An electron and a repulsive charge in a spherical cavity with a Robin wall: local-energy bounds

In effective atomic units, H = −½∇² + 1/r acts in the 3D continuum region r < 2, with ∂ψ/∂r = ½ψ at r = 2. Bound E, the lowest level with ℓ = 0, from both sides. Levels are counted within that sector.

Bounds, including intermediate ones, are rounded outwards (lower ones down, upper ones up). Gaps and shortfalls come from the printed numbers.

Since 1/r ≥ 0.5, and the lowest level without it is at least −0.4585, E ≥ 0.04150.

Put r = 2x and write the radial function as f(x). On 0 < x < 1,
  Hf = [−x f″ − 2f′ + 4f]/(8x).
The boundary condition is f′(1) = f(1). If f > 0 inside, E lies between the extremes of the local energy e = Hf/f (Barta). For e to stay finite, f needs f′(0) = 2f(0) (the cusp).

Degree 2 allows:
  f = 1 + 2x + x²,
  f′ = 2 + 2x,
  f″ = 2,
  8x·Hf = 2x + 4x²,
  e = (1 + 2x)/(4 + 8x + 4x²).
Expand both polynomials in x^j(1 − x)^(2 − j):
j | numerator | denominator | ratio
0 | 1 | 4 | 0.2500
1 | 4 | 16 | 0.2500
2 | 3 | 16 | 0.1875
The denominators are positive, so f has no other zero and e is a weighted mean of the ratios. Rows 2 and 0 prove 0.1875 ≤ E ≤ 0.2500.

Degree 7 does better:
  f = 9649 + 19298x + 10300x² + 868x³ − 648x⁴ − 133x⁵ + 13x⁶ + 4x⁷,
  f′ = 19298 + 20600x + 2604x² − 2592x³ − 665x⁴ + 78x⁵ + 28x⁶,
  f″ = 20600 + 5208x − 7776x² − 2660x³ + 390x⁴ + 168x⁵,
  8x·Hf = 15392x + 30784x² + 16432x³ + 1398x⁴ − 1078x⁵ − 172x⁶ + 16x⁷,
  e = (7696 + 15392x + 8216x² + 699x³ − 539x⁴ − 86x⁵ + 8x⁶)/(38596 + 77192x + 41200x² + 3472x³ − 2592x⁴ − 532x⁵ + 52x⁶ + 16x⁷).
Expand both polynomials in x^j(1 − x)^(7 − j):
j | numerator | denominator | ratio
0 | 7696 | 38596 | 0.19939890
1 | 69264 | 347364 | 0.19939890
2 | 262184 | 1314868 | 0.19939948
3 | 542019 | 2718212 | 0.19940277
4 | 661617 | 3317996 | 0.19940259
5 | 477147 | 2392920 | 0.19939948
6 | 188319 | 944424 | 0.19940090
7 | 31386 | 157404 | 0.19939773
Rows 7 and 3, rounded outwards, prove 0.19939772 ≤ E ≤ 0.19940277. Subdivision sharpens that to 0.19939772 ≤ E ≤ 0.19940129, with e least at x = 1.

The next level in the sector is Δ ≈ 3.44 higher. Polynomials fitted to flatten e about a numerical solution's energy, checked exactly, give:
degree | lower | upper | gap/Δ | seconds
4 | 0.1988 | 0.2000 | 3.5e-4 | 0.006
6 | 0.1993967 | 0.1994025 | 1.7e-6 | 0.009
8 | 0.199399460 | 0.199399473 | 3.8e-9 | 0.01

At E ≈ 0.199399 the eigenfunction's series begins 1 + 2x + 1.07x² + 0.0900x³ − 0.0671x⁴ − 0.0137x⁵, and f/9649 begins 1 + 2x + 1.07x² + 0.0900x³ − 0.0672x⁴ − 0.0138x⁵. The printed f of degree 7 has ⟨r⟩ ≈ 1.645, against 1.645 for the eigenfunction (both uncertified). Its bounds are 1.0e-6 Δ apart, while its mean energy agrees with E to 1e-8 Δ. The comparison bound falls short of the best upper bound by 0.046 Δ (potential's minimum).

Local-energy bounds on the same level as the outer wall moves:
outer wall's r | lower | upper
1.4 | 0.3543 | 0.3544
1.8 | 0.2392 | 0.2393
2 | 0.1993 | 0.1994
2.6 | 0.1176 | 0.1177